Casimir bounds for a Heisenberg magnet on the infinite edge-decorated cubic lattice

Site i has spin sᵢ and spin vector Sᵢ (ħ = 1), for which its name also stands. Letters name the sites of a cell, subscripts give the cell's coordinates, and H is the sum of h over all translations. Enclose the ground-state energy per cell, e₀, for
  (a) h = a₀₀₀·b₀₀₀ + a₀₀₀·c₀₀₀ + a₀₀₀·d₀₀₀ + a₁₀₀·b₀₀₀ + a₀₁₀·c₀₀₀ + a₀₀₁·d₀₀₀, with all spins 3/2
  (b) h = a₀₀₀·b₀₀₀ + a₀₀₀·c₀₀₀ + a₀₀₀·d₀₀₀ − a₁₀₀·b₀₀₀ − a₀₁₀·c₀₀₀ − a₀₀₁·d₀₀₀, with all spins 1
  (c) h = 4a₀₀₀·b₀₀₀ + 4a₀₀₀·c₀₀₀ + 4a₀₀₀·d₀₀₀ + a₁₀₀·b₀₀₀ + a₀₁₀·c₀₀₀ + a₀₀₁·d₀₀₀, with spin 1/2 on site a; 1 on sites b, c and d
  (d) h = a₀₀₀·b₀₀₀ + a₀₀₀·c₀₀₀ + a₀₀₀·d₀₀₀ + 3a₁₀₀·b₀₀₀ + 3a₀₁₀·c₀₀₀ + 3a₀₀₁·d₀₀₀, with spin 1/2 on site a; 1 on sites b, c and d

Bounds are rounded outwards (lower ones down, upper ones up). Percentages come from the rounded numbers as printed.

(a) Giving each term its own lowest eigenvalue, e₀ ≥ −45/2. Larger blocks can do better, and the addition of angular momenta solves some of them. Translates of a term count as the same term.

If the spins of two groups of sites add up to p ≥ q, the scalar product of their spin vectors is at least −q(p + 1). Allowing stars (a site with some of its neighbours), write h as the sum of the left sides in
  a₁₁₁·(d₁₁₀ + c₁₀₁ + b₀₁₁ + b₁₁₁ + c₁₁₁ + d₁₁₁) ≥ −(3/2)·10 = −15
So e₀ ≥ −15.

For an upper bound, take the state, repeated in every cell, with
  a₀₀₀ᶻ = −3/2, b₀₀₀ᶻ = c₀₀₀ᶻ = d₀₀₀ᶻ = 3/2
A bond between separate factors of the state gives ⟨Sᵢᶻ⟩⟨Sⱼᶻ⟩. This gives ⟨h⟩ = (−3/2)·(3/2) + (−3/2)·(3/2) + (−3/2)·(3/2) + (3/2)·(−3/2) + (3/2)·(−3/2) + (3/2)·(−3/2) = −27/2 = −13.5.

Hence −15 ≤ e₀ ≤ −13.5, a gap of 11% of the trial energy's depth below the spectrum's mean (at 0).

(b) Term by term, e₀ ≥ −9.

Allowing stars, write h as the sum of the left sides in
  −a₁₀₀·b₀₀₀ ≥ −1
  −a₀₁₀·c₀₀₀ ≥ −1
  −a₀₀₁·d₀₀₀ ≥ −1
  a₀₀₀·(b₀₀₀ + c₀₀₀ + d₀₀₀) ≥ −1·4 = −4
So e₀ ≥ −7.

For an upper bound, take the state, repeated under the translations (x, y, z) with x + y + z even, with
  a₀₀₀ᶻ = b₁₀₀ᶻ = c₁₀₀ᶻ = d₁₀₀ᶻ = 1, a₁₀₀ᶻ = b₀₀₀ᶻ = c₁₁₀ᶻ = d₁₀₁ᶻ = −1
Two cells give e₀ ≤ [−1 − 1 − 1 − (−1)·(−1) − (−1)·(−1) − (−1)·(−1) − 1 − 1 − 1 − 1 − 1 − 1]/2 = −6.

Hence −7 ≤ e₀ ≤ −6, a gap of 17% of the trial energy's depth below the spectrum's mean (at 0).

(c) Term by term, e₀ ≥ −15.

Allowing stars, write h as the sum of the left sides in
  3a₀₀₀·(b₀₀₀ + c₀₀₀ + d₀₀₀) ≥ −3·(1/2)·4 = −6
  a₁₁₁·(d₁₁₀ + c₁₀₁ + b₀₁₁ + b₁₁₁ + c₁₁₁ + d₁₁₁) ≥ −(1/2)·7 = −7/2
The shared terms add up: 3 + 1 = 4 for a₀₀₀·b₀₀₀, a₀₀₀·c₀₀₀, a₀₀₀·d₀₀₀. So e₀ ≥ −19/2 = −9.5.

For an upper bound, take the state, repeated in every cell, with
  b₀₀₀ + c₀₀₀ + d₀₀₀ (spin 3) and a₀₀₀ coupled to spin 5/2 up, with scalar product −2 and ⟨a₀₀₀ᶻ⟩ = −5/14, ⟨b₀₀₀ᶻ⟩ = ⟨c₀₀₀ᶻ⟩ = ⟨d₀₀₀ᶻ⟩ = 20/21
In a group of sites at its largest spin p, Sᵢ acts as sᵢ/p times the group's spin, and an inner bond gives sᵢsⱼ. The moments follow from a rule: if spins p and q are coupled to total spin S with Sᶻ = S, the first has the mean z component [S(S+1) + p(p+1) − q(q+1)]/(2S + 2). This gives ⟨h⟩ = 4·(−2/3) + 4·(−2/3) + 4·(−2/3) + (20/21)·(−5/14) + (20/21)·(−5/14) + (20/21)·(−5/14) = −442/49 ≤ −9.0204.

Hence −9.5 ≤ e₀ ≤ −9.0204, a gap of 5.3% of the trial energy's depth below the spectrum's mean (at 0).

(d) Term by term, e₀ ≥ −12.

Allowing stars, write h as the sum of the left sides in
  2a₁₁₁·(d₁₁₀ + c₁₀₁ + b₀₁₁) ≥ −2·(1/2)·4 = −4
  a₁₁₁·(d₁₁₀ + c₁₀₁ + b₀₁₁ + b₁₁₁ + c₁₁₁ + d₁₁₁) ≥ −7/2
Here 2 + 1 = 3 for a₀₀₁·d₀₀₀, a₀₁₀·c₀₀₀, a₁₀₀·b₀₀₀. So e₀ ≥ −15/2 = −7.5.

For an upper bound, take the state, repeated under the translations (x, y, z) with z even, with
  d₂₁₁ + c₂₀₂ + b₁₁₂ (spin 3) and a₂₁₂ coupled to spin 5/2 up, with scalar product −2 and ⟨d₂₁₁ᶻ⟩ = ⟨c₂₀₂ᶻ⟩ = ⟨b₁₁₂ᶻ⟩ = 20/21, ⟨a₂₁₂ᶻ⟩ = −5/14
  d₂₂₀ + c₂₁₁ + b₁₂₁ (spin 3) and a₂₂₁ coupled to spin 5/2 up, with scalar product −2 and ⟨d₂₂₀ᶻ⟩ = ⟨c₂₁₁ᶻ⟩ = ⟨b₁₂₁ᶻ⟩ = 20/21, ⟨a₂₂₁ᶻ⟩ = −5/14
Two cells give e₀ ≤ [(−5/14)·(20/21) + (−5/14)·(20/21) + (−5/14)·(20/21) + 3·(−2/3) + 3·(−2/3) + 3·(−2/3) + (−5/14)·(20/21) + (−5/14)·(20/21) + (−5/14)·(20/21) + 3·(−2/3) + 3·(−2/3) + 3·(−2/3)]/2 = −344/49 ≤ −7.0204.

Hence −7.5 ≤ e₀ ≤ −7.0204, a gap of 6.8% of the trial energy's depth below the spectrum's mean (at 0).